TM gap above band 4 of a rectangular photonic crystal of round rods, with plane group p2gg

Light in the plane of an infinite crystal obeys −∇²E = (2πν)² εE, for the field perpendicular to the plane, where ν is 1 over the vacuum wavelength. The cell is spanned by perpendicular vectors of lengths 1 and 1.25. With centres in fractional coordinates, ε = 12 in discs of radius 0.06 centred at (0.2, 0.7), (0.3, 0.2), (0.7, 0.8) and (0.8, 0.3); ε = 12 in discs of radius 0.04 centred at (0, 0) and (1/2, 1/2); and ε = 1 elsewhere. Bound max ν₄(k) and min ν₅(k) over the Brillouin zone.

Bounds, including that on |k|, are rounded outwards (lower ones down, upper ones up). So are the percentages that bound gap/midgap, which come from the printed bounds on ν.

Wave vectors are listed in the reciprocal basis, so exp(2πi G·r) is periodic for integers G = (h, j), and |G|² = h² + 0.64j². The discs fill f = 4×π×0.06²/1.25 ≈ 0.03619 and 2×π×0.04²/1.25 ≈ 0.008042 of the cell. So ε has mean 1.487 and Fourier coefficients 11 × Σ f F S, where F = 2J₁(x)/x at x = 2π|G| × radius, and S is the mean of exp(−2πi G·r) over the centres. These are the first few, with each entry calculated from unrounded values:

G | G² | x | F | S | coefficient
(0, 1) | 0.64 | 0.30, 0.20 | 0.989, 0.995 | 0, 0 | 0
(1, 0) | 1 | 0.38, 0.25 | 0.982, 0.992 | 0, 0 | 0
(1, 1) | 1.64 | 0.48, 0.32 | 0.971, 0.987 | −0.095, 1 | 0.050
(0, 2) | 2.56 | 0.60, 0.40 | 0.955, 0.980 | −0.809, 1 | −0.221
(1, 2) | 3.56 | 0.71, 0.47 | 0.938, 0.972 | −0.559, 0 | −0.209
(2, 0) | 4 | 0.75, 0.50 | 0.931, 0.969 | −0.809, 1 | −0.214
(2, 1) | 4.64 | 0.81, 0.54 | 0.920, 0.964 | 0.559, 0 | 0.205

Write [g] for a function's matrix in the kept plane waves. Ritz's method, with [ε], gives upper bounds. By Cauchy–Schwarz, multiplication by a positive g is at least the operator that is [1/g]⁻¹ on those waves and 0 on the rest. Apply that to g = c − ε, with a constant c > 12. The omitted waves then decouple and see ε = c. So replacing [ε] by c − [1/g]⁻¹ gives lower bounds, so long as each omitted wave has |k + G|² ≥ cν².

Symmetry and time reversal leave 1/4 of the zone, a quadrilateral with corners Γ = (0, 0), Y = (0, 1/2), X = (1/2, 0) and S = (1/2, 1/2). There |k| ≤ 0.641, so c = (least omitted |G| − 0.641)²/0.92², rounded down, serves up to ν = 0.92. Where a coarse search puts the edges:

waves | next G² | c | ν₄ at (0, 3/8) | ν₅ at Γ | time
15 | 4 | 2.18 | ≤ 0.768, no lower bound | ≤ 0.812, no lower bound | 5 ms
47 | 11.56 | 8.99 | ≤ 0.726, no lower bound | ≤ 0.777, no lower bound | 8 ms
133 | 35.24 | 33.1 | [0.672, 0.700] | [0.718, 0.753] | 0.1 s
353 | 89.96 | 92.4 | [0.6908, 0.6949] | [0.7414, 0.7463] | 0.5 s

With 353 waves, the symmetry points and corners have:

k | vacuum ν² | ν₄ | ν₅
Γ | 0, 16/25 (×2), 1 (×2) | [0.666, 0.670] | [0.741, 0.747]
Y | 4/25 (×2), 29/25 (×4) | [0.685, 0.690] | [0.833, 0.840]
X | 1/4 (×2), 0.89 (×4) | [0.633, 0.638] | [0.802, 0.808]
S | 0.41 (×4), 1.69 (×4) | [0.504, 0.508] | [0.846, 0.854]

The quadratic form is convex in k. So on a triangle, the top Ritz value in the centre's four lowest states is greatest at a corner, and bounds ν₄ from above. Five triangles give ν₄ ≤ 0.7308:

corners | its ν there
Γ, Y, (1/4, 1/4) | 0.6996, 0.7181, 0.6873
Γ, X, (1/4, 1/4) | 0.7308, 0.6879, 0.6913
(1/4, 1/4), Y, (1/4, 1/2) | 0.6726, 0.7289, 0.6411
(1/4, 1/4), (1/4, 1/2), S | 0.6891, 0.6358, 0.5233
(1/4, 1/4), X, S | 0.6817, 0.6898, 0.5381

For ν₅, take the lower-bound form, replace it by its tangent in k at the centre, and add a large penalty, of rank four, on its own four lowest states there. The least eigenvalue is then at most ν₅², and concave in k, so it's least at a corner. Five triangles give ν₅ ≥ 0.6926:

corners | its ν there
Γ, (0, 1/4), (1/4, 1/4) | 0.7137, 0.7597, 0.7634
Γ, X, (1/4, 1/4) | 0.6926, 0.7506, 0.7700
(0, 1/4), Y, (1/4, 1/4) | 0.7631, 0.8206, 0.7728
(1/4, 1/4), Y, S | 0.7826, 0.7971, 0.8205
(1/4, 1/4), X, S | 0.7796, 0.7570, 0.8271

Now bisect the worst cell repeatedly, each half keeping its parent's bound if that is better.

triangles | max ν₄ ≤ | min ν₅ ≥ | gap/midgap ≥ | time
2 + 2 | 0.7711 | 0.6424 | not proved | 0.2 s
5 + 5 | 0.7308 | 0.6926 | not proved | 0.7 s
20 + 20 | 0.6985 | 0.7410 | 5.9% | 2.8 s
80 + 80 | 0.6954 | 0.7414 | 6.4% | 10 s

So 0.6954 < ν < 0.7414 has no TM mode. Conversely ν₄ ≥ 0.6908 at (0, 3/8) and ν₅ ≤ 0.7463 at Γ, which encloses both edges and limits the ratio to 7.8%. Before rounding, the cutoff's uncertainty in those two levels makes up 95% of the enclosures' combined width. Those two Ritz states hold 76% and 59% of their electric energy where ε = 12.

TE modes fill this gap: band 3 runs from below 0.62 at S to above 0.919 at Y.

With 147 waves and other sizes:

radius | max ν₄ | min ν₅
0.045, 0.025 | [0.748, 0.819] | [0.806, 0.868]
0.055, 0.035 | [0.684, 0.736] | [0.735, 0.788]
0.065, 0.045 | [0.631, 0.668] | [0.674, 0.717]
0.075, 0.055 | [0.586, 0.614] | [0.623, 0.655]